Weighted clusters for the spin-1/2 Heisenberg model on a modulated body-centred cubic lattice, J = (1, 0.8, −0.8, 1)

Spins 1/2 sit on an infinite body-centred cubic lattice with a periodic pattern of couplings. Its 3D cell has four sites (A1 to A4), and A2(1,1,0) is A2 shifted by (1,1,0) cells. Each cell's 16 bonds form four symmetry classes:
class 1, J₁ = 1: A1–A4, A2–A3 (making dimers)
class 2, J₂ = 0.8: A1–A2, A1–A2(1,1,0), A3–A4(0,0,−1), A3–A4(−1,−1,−1) (making chains)
class 3, J₃ = −0.8: A1–A4(−1,−1,0), A2–A3(−1,−1,0) (making dimers)
class 4, J₄ = 1: A1–A1(1,0,0), A1–A1(0,1,0), A2–A2(1,0,0), A2–A2(0,1,0), A3–A3(1,0,0), A3–A3(0,1,0), A4–A4(1,0,0), A4–A4(0,1,0) (making sheets)
H = Σ J Sᵢ·Sⱼ counts each bond once, with ħ = 1. Bound the ground-state energy per site, e.

Bounds are rounded outwards (lower ones down, upper ones up). Unless stated otherwise, gaps and percentages come from the printed numbers.

Let c₁, c₂, c₃, c₄ be the means of ⟨S·S⟩ over each class. Then e = 0.5 c₁ + 0.8 c₂ − 0.4 c₃ + 2c₄. Adding angular momenta shows −c₃ ≥ −1/4 on a bond, c₁ + 4c₄ ≥ −7/4 on a five-arm star (A1, A4, A1(1,0,0), A1(−1,0,0), A1(0,1,0), A1(0,−1,0)) and c₁ + 2c₂ + 4c₄ ≥ −9/4 on a seven-arm star (A1, A2, A4, A1(1,0,0), A1(−1,0,0), A1(0,1,0), A1(0,−1,0), A2(1,1,0)). Multiplying by 0.4, 0.1 and 0.4 and summing gives e ≥ −1.1750.

Any state bounds e from above. These repeat a unit along the given cell vectors, perhaps with commuting or disjoint gates on top, so that interval arithmetic can evaluate them on the infinite lattice.
optimized unit | repeated by | e ≤
eight unentangled spins | (1,1,0) (1,−1,0) (0,0,1) | −0.725 + 10⁻⁶
eight spins with 32 commuting gates exp(−iθSᶻSᶻ), one a bond, in local axes | (1,1,0) (1,−1,0) (0,0,1) | −0.8788
one 16-site cluster | (2,0,0) (0,2,0) (0,0,1) | −0.8154
one 16-site cluster joined by four 4-site gates | (2,0,0) (0,2,0) (0,0,1) | −0.8659

For Anderson's cluster bound, spread one cell's total couplings, 2 for c₁, 3.2 for c₂, −1.6 for c₃ and 8 for c₄, over the matching terms in a cluster, to make an operator W. Averaged over its symmetry copies, ⟨W⟩ = 4e in the ground state, so e ≥ λ/4 for its lowest eigenvalue λ. The weights can be tuned, and other terms added with weights that cancel over equivalent places, since neither changes that average. These are six of 48 clusters tried with tuned weights, each the best trade-off of bound and simplicity in its size range, except III, picked as a weaker contrast:
I, A1 with five of its eight neighbours and one further site: A1, A2, A2(1,1,0), A4, A1(1,0,0), A1(0,1,0), A1(1,1,0)
II, A1 with seven of its eight neighbours and one further site: A1, A2, A2(1,1,0), A4, A1(1,0,0), A1(0,1,0), A1(1,1,0), A1(−1,0,0), A1(0,−1,0)
III, a class-1 bond with eight of its 14 neighbours: A1, A4, A1(1,1,0), A4(−1,−1,0), A3(0,0,1), A2(1,1,0), A1(1,0,0), A1(0,1,0), A4(−1,0,0), A4(0,−1,0)
IV, A1 with its eight neighbours and two further sites: A1, A2, A4(−1,−1,0), A1(−1,0,0), A1(0,−1,0), A1(−1,−1,0), A2(1,1,0), A4, A1(1,0,0), A1(0,1,0), A1(1,1,0)
V, A1 with its eight neighbours and four further sites: A1, A2, A4(−1,−1,0), A1(−1,0,0), A1(0,−1,0), A1(−1,−1,0), A2(1,1,0), A4, A1(1,0,0), A1(0,1,0), A1(1,1,0), A4(−1,0,0), A4(0,−1,0)
VI, a class-1 bond with twelve of its 14 neighbours and two further sites: A1, A4, A1(1,1,0), A4(−1,−1,0), A3(0,0,1), A2(1,1,0), A1(−1,−1,0), A4(1,1,0), A1(1,0,0), A1(0,1,0), A4(−1,0,0), A4(0,−1,0), A1(−1,0,0), A1(0,−1,0), A4(1,0,0), A4(0,1,0)

The table has certified lower bounds on e, with the number of free weights in brackets. The gap is from a row's best bound to the best trial state's energy, relative to that energy's magnitude, 0.8788.
cluster | sites | bonds by class | equal weights | tuned weights | added pair terms | added four-site terms | gap | seconds
I | 7 | 1+3+1+4 | −1.2099 | −1.1808 (3) | −1.1746 (4) | none free | 34% | <0.1
II | 9 | 1+3+1+6 | −1.1096 | −1.0516 (4) | −1.0060 (9) | −1.0060 (11) | 14% | 0.2
III | 10 | 1+4+4+8 | −1.2243 | −1.2031 (3) | none free | none free | 37% | 0.2
IV | 11 | 2+4+2+8 | −1.1114 | −1.0358 (8) | −0.9868 (19) | −0.9863 (52) | 12% | 1
V | 13 | 4+4+4+12 | −1.1653 | −1.0102 (12) | −0.9821 (27) | not run | 12% | 7
VI | 16 | 7+4+4+16 | −1.1719 | −1.0394 (7) | −1.0293 (14) | not run | 17% | 26
On V, tuned weights close 54% of the gap from −1.1653 and added pair terms 9.8%. The 9 sites of II beat the 10 of III by 0.1971.

Number the sites of V from 1 to 13. Each row's terms share its weight evenly.
for | terms | equal weight | mean in a ground state of that W | tuned weight
c₁ | 1–8 | 0.5 | −0.121 | 1.34
c₁ | 3–6 | 0.5 | −0.210 | 0.16
c₁ | 4–12, 5–13 | 1 | −0.237 | 0.5
c₂ | 1–2 | 0.8 | −0.334 | 1.44
c₂ | 1–7 | 0.8 | −0.331 | 1.48
c₂ | 2–6 | 0.8 | −0.417 | 0.13
c₂ | 7–11 | 0.8 | −0.428 | 0.15
c₃ | 1–3 | −0.4 | −0.049 | −0.19
c₃ | 8–11 | −0.4 | 0.027 | −0.46
c₃ | 9–13, 10–12 | −0.8 | 0.027 | −0.95
c₄ | 1–4, 1–5 | 4/3 | −0.288 | 3.51
c₄ | 1–9, 1–10 | 4/3 | −0.297 | 3.69
c₄ | 3–12, 3–13 | 4/3 | −0.456 | 0.01
c₄ | 4–6, 5–6 | 4/3 | −0.380 | 0.32
c₄ | 8–12, 8–13 | 4/3 | −0.456 | 0.23
c₄ | 9–11, 10–11 | 4/3 | −0.401 | 0.24
Equal weights let c₄ be −0.456 on 8–12 but −0.288 on the equivalent 1–4. Tuning gives these two terms the weights 0.12 and 1.8, and both means become −0.322 in a mixture of the tuned W's lowest states. For total Sᶻ = 1/2, 3/2, 5/2, 7/2, 9/2, W's lowest levels are −4.0421, −4.0421, −4.0421, −4.0119, −3.9425, and no other sector goes below the least of them. With these rounded weights, interval Cholesky factorization proves W ≥ −4.0422, so e ≥ −1.0106. The table's −1.0102 comes from a separate certificate, with the weights tuned to seven decimals.

That optimum still tells apart operators that the lattice makes equivalent. Added terms equalize the sets (a), (b) and (c) in turn, each the best of up to four tried, using seven of the 15 further free weights.
set | added terms | mean just before its turn | weight
(a) | S·S on 1–6 | 0.200 | 0.17
(a) | S·S on 1–11 | 0.168 | −0.81
(a) | S·S on 2–7 | 0.241 | 0.49
(a) | S·S on 3–8 | 0.106 | −0.41
(a) | S·S on 4–10, 5–9 | 0.198 | 0.56
(b) | S·S on 1–12, 1–13 | 0.131 | −0.22
(b) | S·S on 3–4, 3–5 | 0.148 | −0.44
(b) | S·S on 8–9, 8–10 | 0.173 | 0.66
(c) | S·S on 2–3 | 0.053 | −0.18
(c) | S·S on 7–8 | 0.167 | 0.18
The 16 earlier weights are now 1.87, −0.02, 0.15, 1.65, 1.64, 0, −0.09, −0.92, −0.34, −0.34, 4.01, 4.07, −0.03, 0.15, 0.01, −0.21. With this rounding, W ≥ −3.9430, so e ≥ −0.9858, a gain of 0.0248. With unrounded weights, the three steps bring 86%, 12% and 3% of the gain (101% in all, owing to rounding). The table's −0.9821 comes from a separate certificate, with all 27 free weights tuned to seven decimals.

The best lower bound is the table's entry for V with added pair terms, whose certificate isn't printed. So −0.9821 ≤ e ≤ −0.8788, which is 0.1538 to 0.2571 below the unentangled state's −0.725. Diagonalizing 20 sites with periods (2,−1,0) (1,2,0) (0,0,1) gives an uncertified −0.6570, which the upper bound rules out for the infinite lattice.
uncertified mean | optimum of cluster V | best trial state | difference × coefficient in e
c₁ | −0.1862 | −0.2905 | −0.0522
c₂ | −0.2918 | −0.2683 | 0.0188
c₃ | 0.0180 | −0.1548 | 0.0691
c₄ | −0.3241 | −0.2905 | 0.0672
The last column adds up to 0.1029, which differs from cluster V's gap of 0.1033 owing to rounding.

Retuning cluster V, without added terms, at other values of J₄ gives these bounds, beside its uncertified means:
J₄ | e ≥ | c₁ | c₂ | c₃ | c₄
0.25 | −0.5953 | −0.43 | −0.33 | 0.05 | −0.20
0.5 | −0.7124 | −0.33 | −0.33 | 0.04 | −0.26
0.75 | −0.8542 | −0.27 | −0.32 | 0.03 | −0.30
1.25 | −1.1749 | −0.20 | −0.29 | 0.01 | −0.34
1.5 | −1.3452 | −0.18 | −0.27 | 0.01 | −0.34
2 | −1.6962 | −0.16 | −0.25 | −0.01 | −0.36
Used as a trial state at another J₄, the original ground state has energy e + (2c₄)(J₄ − 1), which can't be below that row's bound. Since e ≤ −0.8788, J₄ = 2 gives c₄ ≥ (−1.6962 + 0.8788)/2 ≥ −0.409 and J₄ = 0.25 gives c₄ ≤ (−0.5953 + 0.8788)/(−1.5) ≤ −0.189.